Quantum bond vibrations in a C₁₆H₁₂ skeleton with one six-membered ring, one seven-membered ring and one eight-membered ring

In a Su–Schrieffer–Heeger model without Coulomb terms, 16 π electrons in all, each of spin ½, move on 16 carbon atoms, bonded along 1–2–3–4–5–6–7–1, 4–16–15–14–13–5, 6–8–9–10–11–12–13. The one-electron matrix h has −t on each of the 18 bonds, and each t is the coordinate of its own untruncated oscillator, with the potential (t − 1)²/κ and the quantum ω. In units of an unstrained bond's hopping, κ = 0.8 and ω = 0.2. Enclose the ground energy E, counted from the free oscillators' zero-point energy.

Bounds are rounded outwards (lower ones down, upper ones up), and both terms of a bond's energy are rounded so as to lower it. The tables' gaps come from the printed numbers.

At t = 1, det(x + h) = (x + 1)(x² + x − 1)(x⁴ − x³ − 4x² + 4x + 1)(x⁹ − x⁸ − 11x⁷ + 10x⁶ + 38x⁵ − 29x⁴ − 48x³ + 25x² + 18x − 1). The occupied Hückel levels are −2.420, −1.833, −1.827, −1.432, −1.338, −1.132, −0.618, −0.052, which before rounding give −21.302. A Lewis structure that doubles 1–7, 2–3, 4–16, 5–13, 6–8, 9–10, 11–12, 14–15, at t = 1.8, gives E ≤ −8·2.8 = −22.4.

At any geometry the electrons' energy is at least −tr|X|, with X = h − μ, and tr|X| ≤ tr(A + XA⁻¹X)/2 for every matrix A > 0. That is quadratic in the t's, so H lies above a set of softened harmonic oscillators. For μ = 0 and a diagonal A, each atom adds −A/2. A bond gains −ct², with c the mean of 1/A on its two atoms, and its ground energy is −c/(1 − κc) + (ω/2)(√(1 − κc) − 1).
A = 2.3, as in McClelland's bound, gives E ≥ −16·1.15 − 18(0.6667 + 0.0193) = −30.748. Better, take A = 2.2 on the twelve atoms with two bonds and 2.6 on the four atoms with three bonds:
nine bonds of type 2–2: c = 5/11, 1 − κc = 7/11, energy −0.7143 − 0.0203
six bonds of type 2–3: c = 60/143, 1 − κc = 95/143, energy −0.6316 − 0.0185
three bonds of type 3–3: c = 5/13, 1 − κc = 9/13, energy −0.5556 − 0.0168
So E ≥ −(12·2.2 + 4·2.6)/2 − 9·0.7346 − 6·0.6501 − 3·0.5724 = −30.6292.

From above, relaxing the bonds to t = 1 + κp, with p the bond order, moves the levels to −3.49, −2.74, −2.71, −2.12, −1.97, −1.69, −1.00, −0.34, at an elastic cost of 5.485. From the unrounded levels, that determinant gives E ≤ −26.635, and mixing in states with one phonon and one electron–hole pair gives E ≤ −26.758 (50 ms). The unrounded levels' HOMO–LUMO gap goes from 0.261 to 0.854. The tables give upper minus lower bound relative to the upper bound's gain over Hückel, here 5.456. The choice A = |X|, with μ at the Fermi level, makes the inequality exact at one geometry. At the relaxed one its diagonal is 1.94, 1.98, 1.90, 2.28, 2.16, 2.21, 1.92, 1.83, 1.96, 1.89, 1.97, 1.88, 2.27, 1.94, 2.03, 1.95. The first two rows are worked above, and the last bound is a separate certificate with a full matrix A.
A | E ≥ | gap
a number | −30.748 | 73%
by number of bonds | −30.6292 | 71%
|X| with every t ≈ 1.47 | no bound: the oscillators are unstable | undefined
|X| at the relaxed geometry | no bound: the oscillators are unstable | undefined
optimized (30 ms) | −27.296 | 9.9%

The optimized A leaves frequencies of 0.36 to 0.83 times ω. Against the determinant it loses 0.661, 6.3% of that in the potential's minimum and 93.7% in zero-point energy, while the phonon admixture gains 0.123. Uncertified:
bonds | Hückel p | relaxed t | mean t in the lower bound
1–2 | 0.57 | 1.35 | 1.39
1–7 | 0.70 | 1.65 | 1.59
2–3 | 0.73 | 1.67 | 1.61
3–4 | 0.50 | 1.31 | 1.34
4–5 | 0.57 | 1.50 | 1.45
4–16 | 0.54 | 1.46 | 1.45
5–6 | 0.39 | 1.24 | 1.30
5–13 | 0.54 | 1.47 | 1.43
6–7 | 0.55 | 1.34 | 1.39
6–8 | 0.62 | 1.62 | 1.50
8–9 | 0.57 | 1.33 | 1.44
9–10 | 0.71 | 1.67 | 1.56
10–11 | 0.52 | 1.30 | 1.38
11–12 | 0.77 | 1.70 | 1.61
12–13 | 0.41 | 1.25 | 1.31
13–14 | 0.64 | 1.53 | 1.50
14–15 | 0.62 | 1.49 | 1.50
15–16 | 0.71 | 1.57 | 1.54

one change | range of relaxed t | E ≥, relaxed A | E ≥, optimized A | E ≤ | gap
ω = 0.03 | as above | unstable | −26.741 | −26.656 | 1.6%
ω = 0.3 | as above | unstable | −27.596 | −26.811 | 14%
ω = 0.5 | as above | unstable | −28.156 | −26.906 | 22%
ω = 1 | as above | unstable | −29.408 | −27.094 | 40%
κ = 0.1 | 1.04 to 1.08 | −22.093 | −22.085 | −21.977 | 16%
κ = 0.2 | 1.07 to 1.16 | −22.871 | −22.848 | −22.653 | 14%
κ = 0.3 | 1.10 to 1.25 | −23.636 | −23.601 | −23.330 | 13%
κ = 1.2 | 1.33 to 2.09 | unstable | −30.229 | −29.562 | 8.1%
κ = 1.5 | 1.39 to 2.38 | unstable | −32.436 | −31.698 | 7.1%